Lowest energy at 8 flux quanta per cell in a hexagonal lattice with plane group p3

A spinless charge in the infinite plane has H = (−i∇ − A)² + V, with

V = −0.3 C₁ + 0.1 C₂
C₁ = cos x + cos y + cos(x − y)
C₂ = sin(3x − y) − sin(2x − 3y) − sin(x + 2y)

The coordinates are the phases bᵢ·r of the cell's reciprocal basis, so ∇² = ∂x² + ∂x∂y + ∂y², with energies in units of ħ²b₁²/2m. Reciprocal vectors G = (h, j) have integer entries, and |G|² = h² + hj + j². Lengths are in units of 1/b₁. The field B = curl A is uniform, and B times the cell's area is 2π × 8. Bound the bottom E₀ of the spectrum.

Bounds are rounded outwards (lower ones down, upper ones up) unless marked ≈, and the factors exp(−X/2) and √(1 − exp(−X)) below are rounded up. Percentages come from the printed numbers.

The cell's area is 4π²/√0.75, so B ≈ 1.102658, and without V the Landau levels are (2n + 1)B. Term by term V ≥ −(0.3×3 + 0.1×3) = −1.2, and subdividing the cell proves V ≥ v = −0.901. Hence E₀ ≥ B + v ≥ 0.201. By the diamagnetic inequality, E₀ is also at least its value with no field, which plane waves put above −0.166. To mix the two, let K = (−i∇ − A)² ≥ B and write H = 0.8K + (0.2K + V). The bracket is at least the bottom of −0.2∇² + V, which plane waves put above −0.510. So E₀ ≥ 0.8B − 0.510 ≥ 0.372, better than either.

Let P project on the lowest Landau level. It turns a wave exp(iG·r) into exp(−X/2) times a unitary, with X = |G|²/2B. These are the waves of V and V²:

wave | G² | sum of coefficients' sizes ≤ | X | exp(−X/2) ≤
C₁ | 1 | 3 | 0.453 | 0.798
C₂ | 7 | 3 | 3.17 | 0.205
C₃ = cos(2x − y) + cos(x − 2y) + cos(x + y) | 3 | 3 | 1.36 | 0.507
C₄ = sin(2x − y) − sin(x − 2y) − sin(x + y) | 3 | 3 | 1.36 | 0.507
C₅ = cos 2x + cos 2y + cos(2x − 2y) | 4 | 3 | 1.814 | 0.404
C₆ = sin 2x − sin 2y − sin(2x − 2y) | 4 | 3 | 1.814 | 0.404
C₇ = cos(3x − y) + cos(2x − 3y) + cos(x + 2y) | 7 | 3 | 3.17 | 0.205
C₈ = sin(3x − 2y) − sin(2x + y) − sin(x − 3y) | 7 | 3 | 3.17 | 0.205
C₉ = sin 3x − sin 3y − sin(3x − 3y) | 9 | 3 | 4.081 | 0.130
C₁₀ = sin(4x − 2y) − sin(2x − 4y) − sin(2x + 2y) | 12 | 3 | 5.44 | 0.066
C₁₁ = sin(4x − y) − sin(3x − 4y) − sin(x + 3y) | 13 | 3 | 5.89 | 0.053
C₁₂ = cos(5x − 4y) + cos(4x + y) + cos(x − 5y) | 21 | 3 | 9.52 | 0.009
C₁₃ = cos(6x − 2y) + cos(4x − 6y) + cos(2x + 4y) | 28 | 3 | 12.7 | 0.002

So ‖PVP‖ ≤ 0.9×0.798 + 0.3×0.205 = 0.7797. Each wave leaks out of the level with amplitude √(1 − exp(−X)), so the squared coupling to higher levels is at most (0.9×0.604 + 0.3×0.979)² ≤ 0.702. It's also at most ‖PV²P‖, and
V² = 0.15 + 0.09 C₁ + 0.09 C₃ − 0.03 C₄ + 0.045 C₅ − 0.03 C₆ − 0.01 C₇ − 0.03 C₈ − 0.03 C₉ − 0.03 C₁₀ − 0.03 C₁₁ + 0.01 C₁₂ − 0.005 C₁₃
makes that at most 0.15 + 0.27×0.798 + 0.27×0.507 + 0.09×0.507 + 0.135×0.404 + 0.09×0.404 + 0.03×0.205 + 0.09×0.205 + 0.09×0.13 + 0.09×0.066 + 0.09×0.053 + 0.03×0.009 + 0.015×0.002 ≤ 0.687. The two blocks of H are at least B − 0.7797 ≥ 0.3229 and 3B + v ≥ 2.4069. The 2×2 matrix with that diagonal and squared coupling 0.687 gives E₀ ≥ 0.033, which is no improvement. From above, the level's Gaussian state damps each wave by exp(−X). Centred at (0, 0)π, where C₁ ≈ 3.00 and C₂ ≈ 0, it gives E₀ ≤ 0.531.

The unitaries for (1, 0) and (0, 1) commute up to exp(±2πi × 1/8), so they reduce to 8×8 clock and shift matrices, times phases exp(iθ₁) and exp(iθ₂). Now let P keep N levels. At each θ, Ritz's method gives an upper bound. Any E < (2N + 1)B + v is a lower one if no eigenvalue falls below it on subtracting [PV²P − (PVP)²]/[(2N + 1)B + v − E] (Schur). The best state's energy is stationary in θ, so a grid of half-spacing δ misses it by at most ½Σ|V(G)|(|h| + |j|)²δ² ≈ 3.40δ², an allowance that the lower bounds include.

N | (2N + 1)B + v | E₀ ≥ | E₀ ≤ | width/(B − E₀) | allowance for θ | time
1 | 2.41 | 0.484 | 0.530 | 7.6% | 0.00018 | 2.0 s
2 | 4.61 | 0.4979 | 0.5029 | 0.83% | 0.00018 | 2.2 s
4 | 9.02 | 0.49944 | 0.50037 | 0.15% | 0.00018 | 4.0 s
8 | 17.84 | 0.49962 | 0.49983 | 0.035% | 0.00018 | 12 s

So 0.49962 ≤ E₀ ≤ 0.49983, and the lattice lowers the energy by between 0.60282 and 0.60304. The lowest level's upper bound alone finds 95% of the proved 0.60282. At other fields:

flux quanta | B | E₀ | B − E₀
0 | 0 | [−0.166, −0.165] | [0.165, 0.166]
4 | 0.5513 | [0.095, 0.097] | [0.454, 0.457]
8 | 1.102658 | [0.49962, 0.49983] | [0.60282, 0.60304]
16 | 2.2053 | [1.475, 1.476] | [0.729, 0.731]